Density-matrix bounds for HCCS as S–C1–C2 bends, (7e, 6o)

The model geometry is linear, with these bond lengths in Å: C1–S 1.61; C1–C2 1.24; C2–H 1.08. From there the angle S–C1–C2 is set to θ = 90°, 105°, 120°, 135°, 150°, 165° and 180°, the two arms turning rigidly. At each point H is the Coulomb Hamiltonian of 7 electrons in the 6 natural orbitals of a ²A′ CASSCF/cc-pVDZ solution, with 11 inner orbitals (10 a′, 1 a″) kept full. This finite model is defined by its integrals in double precision, and its lower bounds say nothing about the continuum.

Orbitals at 165° (Cs labels; main atomic weights):
1 (a″): S 3pπ
2 (a″): π(C1–C2); C2 2p 57%, C1 2p 40%
3 (a′): in-plane π(C1–S, C1–C2); C1 2p 50%, C2 2p 29%
4 (a′): mixed; S 3p 72%, C2 2p 26%
5 (a″): π*(C1–C2); C1 2p 50%, C2 2p 44%
6 (a′): in-plane π*(C1–C2); C1 2p 45%, C2 2p 45%

E(θ) is H's lowest doublet eigenvalue, in millihartree (mEh) from −473.747 hartree. The correlation energy will mean its depth below Φ, the high-spin determinant of these orbitals with most weight in that state. How do the lower bounds hold up along this path, and what do they prove about its shape?

Energy bounds are rounded outwards (lower ones down, upper ones up). The gaps and percentages that follow come from the printed numbers.

⟨H⟩ is linear in the one- and two-electron density matrices (the moments), so its minimum under conditions that every state obeys is a lower bound, here certified in interval arithmetic. The minimizing moments are called the optimum. With annihilators a, occupations n = a†a and their total N, ⟨B†B⟩ ≥ 0 for any linear combination B of monomials aa (D), a†a† (Q) or a†a (G). For aaa (T1) or a†aa (T2), the three-electron terms cancel in ⟨B†B + BB†⟩ ≥ 0. With S_z = S = 1/2, the sum rules are ⟨X(N↑ − 4)⟩ = ⟨X(N↓ − 3)⟩ = ⟨XS₊⟩ = 0 for X = 1 or a†a.

Full CI gives the trial state Ψ (²A′), which is numerically exact, so the gaps below are the lower bounds' own slack.
θ | natural occupations | weight of Φ | correlation energy | E ≤
90° | 2.00 1.93 1.92 1.00 0.07 0.07 | 0.91 | 74.4 | 19.063
105° | 2.00 1.93 1.91 1.00 0.09 0.07 | 0.91 | 76.8 | −7.946
120° | 1.99 1.93 1.92 1.00 0.09 0.07 | 0.92 | 77.2 | −35.545
135° | 1.99 1.93 1.92 1.00 0.08 0.07 | 0.92 | 78.1 | −56.628
150° | 1.99 1.94 1.92 1.00 0.07 0.07 | 0.92 | 78.1 | −70.408
165° | 1.99 1.94 1.93 1.00 0.07 0.07 | 0.92 | 77.7 | −78.160
180° | 1.99 1.94 1.93 1.00 0.07 0.07 | 0.92 | 77.5 | −80.677

Lower bounds, with each gap as a share of the correlation energy:
θ | DQ | DQG | DQG+T1 | DQG+T1+T2
90° | −171.2 (256%) | 12.07 (9.4%) | 16.48 (3.5%) | 18.615 (0.60%)
105° | −216 (271%) | −15.02 (9.2%) | −10.61 (3.5%) | −8.592 (0.84%)
120° | −254 (283%) | −42.49 (9.0%) | −38.43 (3.7%) | −36.259 (0.92%)
135° | −280 (286%) | −63.94 (9.4%) | −60.03 (4.4%) | −57.381 (0.96%)
150° | −295 (288%) | −79.00 (11%) | −74.30 (5.0%) | −71.159 (0.96%)
165° | −303 (289%) | −87.79 (12%) | −82.55 (5.6%) | −78.900 (0.95%)
180° | −305 (289%) | −90.65 (13%) | −85.28 (5.9%) | −81.418 (0.96%)
mean seconds | 0.09 | 0.2 | 0.3 | 2.0

Next is the DQG optimum, uncertified. An eigenvalue is the least value of a condition's mean square over B with coefficients of norm 1 (– if above −10⁻⁵). At 135°, 150°, 165° and 180° another doublet is so close that the optimum may resemble a mixture of states.
θ | DQG gap | largest difference from Ψ's occupations | T1 eigenvalue | T2 eigenvalue | gap closed by T1
90° | 6.993 | 0.030 | −0.013 | −0.020 | 63%
105° | 7.074 | 0.026 | −0.014 | −0.020 | 62%
120° | 6.945 | 0.033 | −0.014 | −0.020 | 58%
135° | 7.312 | 0.12 | −0.018 | −0.022 | 53%
150° | 8.592 | 0.30 | −0.019 | −0.022 | 55%
165° | 9.63 | 0.40 | −0.020 | −0.022 | 54%
180° | 9.973 | 0.43 | −0.019 | −0.022 | 54%

At 90°, Ψ has the leading weights |222100⟩ 0.907, |221101⟩ 0.031, |202120⟩ 0.021 (digits are occupations of that point's natural orbitals, in order). The DQG optimum violates T1, for example on orbitals 3 [in-plane π(C1–S, C1–C2)], 4 [in-plane π*(C1–S)] and 6 [mixed]. For B = a₆↓a₄↓a₃↓ (braces are anticommutators), {B†, B} = n₃↓n₄↓n₆↓ + (1−n₃↓)(1−n₄↓)(1−n₆↓) = 1 − n₃↓ − n₄↓ − n₆↓ + n₃↓n₄↓ + n₃↓n₆↓ + n₄↓n₆↓ has the mean 0.002 in Ψ, but −0.008 in that optimum. Alone, this inequality, the better of two tried, gives E ≥ 12.30, closing 3.3% of the gap.

At 165°, Ψ has the leading weights |222100⟩ 0.918, |221101⟩ 0.018, |202120⟩ 0.017. The DQG optimum violates T1, for example on orbitals 3 [in-plane π(C1–S, C1–C2)], 4 [mixed] and 6 [in-plane π*(C1–C2)]. For B = a₆↓a₄↓a₃↓, {B†, B} = n₃↓n₄↓n₆↓ + (1−n₃↓)(1−n₄↓)(1−n₆↓) = 1 − n₃↓ − n₄↓ − n₆↓ + n₃↓n₄↓ + n₃↓n₆↓ + n₄↓n₆↓ has the mean 0.001 in Ψ, but −0.019 in that optimum. Alone, this inequality gives E ≥ −86.99, closing 8.3% of the gap.

That optimum also violates T2, for example on orbitals 1 [S 3pπ], 2 [π(C1–C2)], 3 [in-plane π(C1–S, C1–C2)], 5 [π*(C1–C2)] and 6 [in-plane π*(C1–C2)]. Take B₁ = a†₃↓a₂↓a₁↓ and B₂ = a†₆↓a₅↓a₁↓.
rounded mean of | Ψ | DQG
{B₁†, B₁} = n₁↓n₂↓(1−n₃↓) + (1−n₁↓)(1−n₂↓)n₃↓ = n₃↓ + n₁↓n₂↓ − n₁↓n₃↓ − n₂↓n₃↓ | 0.039 | 0.008
{B₂†, B₂} = n₁↓n₅↓(1−n₆↓) + (1−n₁↓)(1−n₅↓)n₆↓ | 0.029 | 0.007
{B₁†, B₂} = [n₁↓ + (1−n₁↓)]a†₂↓a†₆↓a₅↓a₃↓ = a†₂↓a†₆↓a₅↓a₃↓ | −0.018 | −0.017
In the last column the cross term's size exceeds the Cauchy–Schwarz limit √(0.008×0.007) = 0.007. For B = B₁ + B₂, ⟨B†B + BB†⟩ = 0.008 + 0.007 − 2×0.017 = −0.019, against 0.032 in Ψ. Alone, this 2×2 block gives E ≥ −87.66, closing 1.3% of the gap.

At 180°, where the DQG gap is largest in mEh, Ψ has the leading weights |222100⟩ 0.918, |221101⟩ 0.018, |202120⟩ 0.017. The DQG optimum violates T1, for example on orbitals 3 [π(C1–S, C1–C2)], 4 [mixed π] and 6 [π*(C1–C2)]. For B = a₆↓a₄↓a₃↓, {B†, B} = n₃↓n₄↓n₆↓ + (1−n₃↓)(1−n₄↓)(1−n₆↓) = 1 − n₃↓ − n₄↓ − n₆↓ + n₃↓n₄↓ + n₃↓n₆↓ + n₄↓n₆↓ has the mean 0.001 in Ψ, but −0.019 in that optimum. Alone, this inequality gives E ≥ −89.78, closing 8.7% of the gap.

That optimum also violates T2, for example on orbitals 1 [S 3pπ], 2 [π(C1–C2)], 3 [π(C1–S, C1–C2)] and 5, 6 [π*(C1–C2)]. Take B₁ = a†₃↓a₂↓a₁↓ and B₂ = a†₆↓a₅↓a₁↓.
rounded mean of | Ψ | DQG
{B₁†, B₁} = n₁↓n₂↓(1−n₃↓) + (1−n₁↓)(1−n₂↓)n₃↓ = n₃↓ + n₁↓n₂↓ − n₁↓n₃↓ − n₂↓n₃↓ | 0.038 | 0.008
{B₂†, B₂} = n₁↓n₅↓(1−n₆↓) + (1−n₁↓)(1−n₅↓)n₆↓ | 0.029 | 0.006
{B₁†, B₂} = [n₁↓ + (1−n₁↓)]a†₂↓a†₆↓a₅↓a₃↓ = a†₂↓a†₆↓a₅↓a₃↓ | 0.017 | 0.016
In the last column the cross term's size exceeds the Cauchy–Schwarz limit √(0.008×0.006) = 0.007. For B = B₁ − B₂, ⟨B†B + BB†⟩ = 0.008 + 0.006 − 2×0.016 = −0.018, against 0.033 in Ψ. Alone, this 2×2 block gives E ≥ −90.51, closing 1.4% of the gap.

One point's lower bound and another's upper bound enclose E(90°) − E(180°), which the trial energies put at 99.74.
conditions | at least | at most | width over that
DQG | 12.07 − (−80.677) = 92.747 | 19.063 − (−90.65) = 109.713 | 17%
DQG+T1 | 16.48 − (−80.677) = 97.157 | 19.063 − (−85.28) = 104.343 | 7.2%
DQG+T1+T2 | 18.615 − (−80.677) = 99.292 | 19.063 − (−81.418) = 100.481 | 1.2%
DQG+T1+T2 proves that 180° is the lowest of these points in this orbital space, whereas DQG+T1 cannot rule out 165°.